A one-dimensional cluster ABC with contact forces

The real line holds one particle A of mass 2, one particle B of mass 2 and one particle C of mass 1. H = Σpᵢ²/2mᵢ + Σgᵢⱼδ(xᵢ − xⱼ) over three pairs (ħ = 1), where g(AB) = 0, g(AC) = −3 and g(BC) = −1. Is ABC stable, and where is the bottom E of its spectrum?

Decimal bounds, including those on the margin of stability, are rounded outwards (lower ones down, upper ones up). Percentages come from the printed bounds.

A pair of reduced mass μ has the cusp exp(−κ|x|), with κ = −μg: κ(AB) = 0 × 1 = 0, κ(AC) = 3 × 2/3 = 2 and κ(BC) = 1 × 2/3 = 2/3. So AC is bound at −½ × 2 × 3 = −3 and BC is bound at −½ × 2/3 × 1 = −1/3.

Hall–Post: the internal kinetic energy is the sum of the pairs' relative ones with weights (mᵢ + mⱼ)/5, and each weight divides that pair's energy. That gives E ≥ −3/(3/5) − (1/3)/(3/5) = −50/9 ≥ −5.5556.

Barta: E is at least the least Hψ/ψ of any positive ψ. The product ψ of the three cusps cancels every δ, and decays in each gap at the rate a = Σκ of the pairs spanning it. With vᵢ = −∂ᵢ ln ψ/mᵢ, the three orderings up to reflection have
ordering | a | v | Hψ/ψ = −Σ½mv² | probability
ABC | 2, 8/3 | −1, −1/3, 8/3 | −1 − 1/9 − 32/9 = −14/3 | 1/8
ACB | 2, 2/3 | −1, 4/3, 1/3 | −1 − 8/9 − 1/9 = −2 | 1/2
BAC | 2/3, 8/3 | −1/3, −1, 8/3 | −1/9 − 1 − 32/9 = −14/3 | 3/8
The least value, in ABC and BAC, proves E ≥ −14/3 ≥ −4.6667. The probabilities go as 1/Πa, and averaging gives E ≤ −10/3 ≤ −3.3333.

The v need not be a gradient. Squaring ∂ᵢ + mᵢvᵢ proves E ≥ −max Σ½mv² whenever the separation speeds of two neighbours, before and after their exchange, add up to at least −2g: 0 for AB, 6 for AC and 2 for BC. The optimum rounds to this, with v reversed and negated in mirror images.
ordering | v | Σ½mv²
ABC | −0.79, −0.39, 2.35 | 3.53745
ACB | −1.42, 1.44, 0.7 | 3.5432
BAC | −0.39, −0.79, 2.35 | 3.53745
In BAC, for instance, BA has −0.4 + 0.4 = 0 with ABC and AC has 3.14 + 2.86 = 6 with BCA. Hence E ≥ −3.5432.

For an upper bound, let the rate in a gap depend freely on the two groups that it separates: a = 2.4 for A–BC, 0.96 for B–AC and 2.5 for C–AB.
ordering | probability | v | Σ½mv² | contacts Σga
ABC | 0.1638 | −1.2, −0.05, 2.5 | 4.568 | −2.5
ACB | 0.4266 | −1.2, 1.44, 0.48 | 2.707 | −7.2 − 0.96 = −8.16
BAC | 0.4096 | −0.48, −0.77, 2.5 | 3.948 | −7.5
The unrounded entries give E ≤ −3.4421, and sums of 3, 8 and 24 such functions give −3.4586, −3.4689 and −3.4713 (0.55 s).

Against E ≤ −3.4713, relative gaps are 60% for Hall–Post, 34% for Barta and 2.0% for the unrounded v, whose bound is −3.5395 (7 ms). Uncertified, the optimum's multipliers (and the trial state) give probability 0.431 (0.415) to BAC, 0.357 (0.405) to ACB and 0.212 (0.180) to ABC, while ⟨δ⟩ is 0.67 (0.76) for AB, 2.03 (2.02) for AC and 1.00 (0.87) for BC.

Thresholds are −3 for B + AC, −1/3 for A + BC and 0 for C + AB. So ABC is stable, by at least 0.4713 and at most 0.5395, against B + AC.